Ising ring of seven spins with a mode that stretches one bond and shortens another

With Pauli matrices X, Y, Z, and no cut-off on the quanta, whose energy is the unit,
H = h + a†a + gV(a + a†), g = 0.6,
h = 0.5(X₁ + X₂ + X₃ + X₄ + X₅ + X₆ + X₇) − 0.25(Z₁Z₂ + Z₁Z₇ + Z₂Z₃ + Z₃Z₄ + Z₄Z₅ + Z₅Z₆ + Z₆Z₇),
V = −Z₁Z₂ + Z₄Z₅.
Enclose the lowest energy E.

Bounds are rounded outwards (lower ones down, upper ones up). Gaps come from the printed numbers.

h has the lowest level −3.723. With |A|² = A†A, dropping |a + gV|² leaves h − 0.36V² ≥ −4.537, where
V² = 2 − 2Z₁Z₂Z₄Z₅.
The bound ignores the commutators
C = [h, V] = i(Y₁Z₂ + Z₁Y₂ − Y₄Z₅ − Z₄Y₅),
D = [V, C] = −2(X₁ + X₂ + X₄ + X₅),
C†C = 4 + 2(X₁X₂ + X₄X₅) − 2(Y₁Z₂Y₄Z₅ + Y₁Z₂Z₄Y₅ + Z₁Y₂Y₄Z₅ + Z₁Y₂Z₄Y₅).

Eigenstates have ⟨[H, Va]⟩ = ⟨(C − V)a − gV²⟩ = 0. Adding cg times this and its adjoint turns the square into |a + g(1 − c)V − gcC|², and leaves h − g²[(1 + c²)V² − c(1 − c)D + c²C†C]. Its lowest level, a lower bound on E for any c, is at least −4.272 at c = 0.15, −4.238 at 0.2, −4.231 at 0.25, −4.251 at 0.3 and −4.375 at 0.4 (near the best of eleven values tried, 40 ms in all). For c = 0.25 the operator is
h − 0.3825V² + 0.0675D − 0.0225C†C = −0.855 + 0.365(X₁ + X₂ + X₄ + X₅) + 0.5(X₃ + X₆ + X₇) − 0.045(X₁X₂ + X₄X₅) − 0.25(Z₁Z₂ + Z₁Z₇ + Z₂Z₃ + Z₃Z₄ + Z₄Z₅ + Z₅Z₆ + Z₆Z₇) + 0.045(Y₁Z₂Y₄Z₅ + Y₁Z₂Z₄Y₅ + Z₁Y₂Y₄Z₅ + Z₁Y₂Z₄Y₅) + 0.765Z₁Z₂Z₄Z₅.

The adiabatic bound works with the coordinate q = (a + a†)/2 instead. The zero-point energy of an oscillator of frequency κ gives a†a ≥ (1 − κ²)q² − (1 − κ)/2, and what is left can be minimized at each q. The lowest level of h + 1.2qV is concave in q, so it lies above its chords, and its slope is at most 2.4 in size. At q = 0, ±0.2, …, ±1.4 it is at least −3.724, −3.778, −3.935, −4.177, −4.485, −4.838, −5.224, −5.631. With κ = 0.25 the worst piece is −3.073 − 1.765q + 0.9375q² − 0.375, at q ≈ 0.941, so E ≥ −4.279. A finer and wider grid gives −4.276 at κ = 0.25, and a coherent state at q = 0.85 gives E ≤ −3.846.

Ritz gives −3.947 with 1 quantum, −4.024 with 2, −4.0687 with 4 and −4.0732440 with 8. From below, E ≥ x if every 128×128 pivot Fₙ = h + n − x − (n + 1)g²VFₙ₊₁⁻¹V is positive, where a completed square shows Fₙ ≥ n/2 for large n. With that and Ritz at 19 quanta, E is in [−4.0732496, −4.0732495] (0.2 s). Relative to the shift from h's level (≈ 0.350) the gaps are 133% (square), 45% (commutator) and 58% (adiabatic).

uncertified means | h | V² | D | C†C
lowest level at c = 0 | −3.59 | 2.63 | 7.22 | 5.26
at c = 0.25 | −3.56 | 2.70 | 7.02 | 5.00
Ritz state, with ⟨a†a⟩ ≈ 0.39 | −3.34 | 2.62 | 6.15 | 7.45

As g varies, with the lower bounds on the left:
g | square | commutator (c) | adiabatic (κ) | E | coherent state
0.15 | −3.766 | −3.748 (0.2) | −3.749 (0.95) | [−3.738, −3.737] | −3.723
0.3 | −3.900 | −3.825 (0.2) | −3.817 (0.82) | [−3.785, −3.784] | −3.723
0.45 | −4.146 | −3.973 (0.25) | −3.962 (0.55) | [−3.880, −3.879] | −3.723
0.6 | −4.537 | −4.231 (0.25) | −4.276 (0.25) | [−4.074, −4.073] | −3.846
0.9 | −5.881 | −5.449 (0.15) | −5.769 (0.1) | [−5.317, −5.316] | −5.288
1.2 | −8.087 | −7.797 (0.1) | −8.183 (0.05) | [−7.700, −7.699] | −7.692